Stability against breakup of a negative biexciton with hole mass 1 and electron masses 2, 1 and 1 in a plane

Five point charges move in a continuous plane, with H = Σ pᵢ²/2mᵢ + Σᵢ<ⱼ qᵢqⱼ/rᵢⱼ and ħ = 1. Particles 1 to 5 have charges −1, +1, +1, −1, −1 and masses 2, 1, 1, 1, 1. E is the bottom of the spectrum, at zero total momentum, with identical particles symmetric in space. Labels such as 12 name groups of particles. Is there a bound state, and by how much?

All bounds are rounded outwards (lower ones down, upper ones up). Percentages come from the printed numbers and, except the first trial function's, are rounded down.

By the HVZ theorem the continuum starts at the lowest breakup into two fragments. A trial energy proves binding only against lower bounds on those. A fragment with no attraction counts as 0, and a pair with attraction −g/r and ν = 1/mᵢ + 1/mⱼ has −2g²/ν. Triples are bounded below by a verified local energy (Barta) or by their pairs, and quadruples by a splitting into triples. Upper bounds come from Gaussians or from their own breakups. Rounded outwards:
12, 13: g = 1, ν = 1.5, energy [−1.33334, −1.33333]
24, 25, 34, 35: g = 1, ν = 2, energy −1
123: [−1.49610, −1.48616], at least 11% below its pair 12
124, 125, 134, 135: [−1.37720, −1.36977], at least 2.7% below its pair 12
234, 235: [−1.12963, −1.12158], at least 12% below its pair 24
245, 345: [−1.12963, −1.12158], at least 12% below its pair 24
1234, 1235: [−3.11846, −2.56227]
1245, 1345: [−1.67851, −1.36977]
2345: [−2.56427, −2.19287]

The breakups, up to symmetry, are:
fragments | their charges | energy
1234 + 5 | 0, −1 | [−3.11846, −2.56227]
245 + 13 | −1, 0 | [−2.46297, −2.45491]
124 + 35 | −1, 0 | [−2.37720, −2.36977]
2345 + 1 | 0, −1 | [−2.56427, −2.19287]
123 + 45 | +1, −2 | [−1.49610, −1.48616]
1245 + 3 | −2, +1 | [−1.67851, −1.36977]
234 + 15 | +1, −2 | [−1.12963, −1.12158]
145 + 23 | −3, +2 | 0
The threshold is in [−3.11846, −2.56227].

A first trial function is exp(−Σ aᵢⱼrᵢⱼ²), with a₁₂ = a₁₃ = 0.30, a₂₄ = a₂₅ = a₃₄ = a₃₅ = 0.072 and the rest zero. Its kinetic energy is Σaν ≈ (2 × 0.30 × 1.5 + 4 × 0.072 × 2) ≈ 1.476. Each ⟨1/r⟩ is √(2π/Ω), where Ω is the pair's resistance in a network of conductances aᵢⱼ: Ω₁₂ = Ω₁₃ = 2.793, Ω₁₄ = Ω₁₅ = 8.611, Ω₂₃ = 4.505, Ω₂₄ = Ω₂₅ = Ω₃₄ = Ω₃₅ = 8.071, Ω₄₅ = 13.89. The potential energy is −2 × 1.500 + 2 × 0.8542 + 1.181 − 4 × 0.8823 + 0.6726 ≈ −2.967. The total, about −1.491, is 52% short of −3.11846.

Sums of such Gaussians, symmetrized and with every aᵢⱼ locally optimized as a random search adds terms, under a growing cap on their widths, give in ball arithmetic the upper bounds U. Margins are relative, and rounded down.
Gaussians | U | margin below −3.11846 | below −2.56227 (no proof) | seconds
1 | −1.978 | −36.6% | −22.9% | 0.04
4 | −2.492 | −20.1% | −2.75% | 0.1
12 | −2.711 | −13.1% | 5.80% | 0.7
35 | −2.76923 | −11.2% | 8.07% | 1.9
100 | −2.78270 | −10.8% | 8.60% | 5.9
300 | −2.78479 | −10.7% | 8.68% | 33

The best U is 0.22 below the fragments' own upper bound, but two upper bounds prove nothing. Binding stays unproved until 1234 + 5 can be shown to lie above −2.78479. A separate splitting of H into triples gives E ≥ −4.1081, so the binding energy is at most 1.55.

In the last trial state (⟨1/r⟩ is rounded so as to raise the energy, and ⟨r⟩ is uncertified):
pairs | qᵢqⱼ | ⟨1/r⟩ | ⟨r⟩ | ⟨r⟩ of the pair alone
12, 13 | −1 | 1.8909 | 1.14 | 0.750
14, 15 | +1 | 0.85252 | 1.81 | –
23 | +1 | 1.0262 | 1.52 | –
24, 25, 34, 35 | −1 | 1.3029 | 1.59 | 1.00
45 | +1 | 0.69293 | 2.19 | –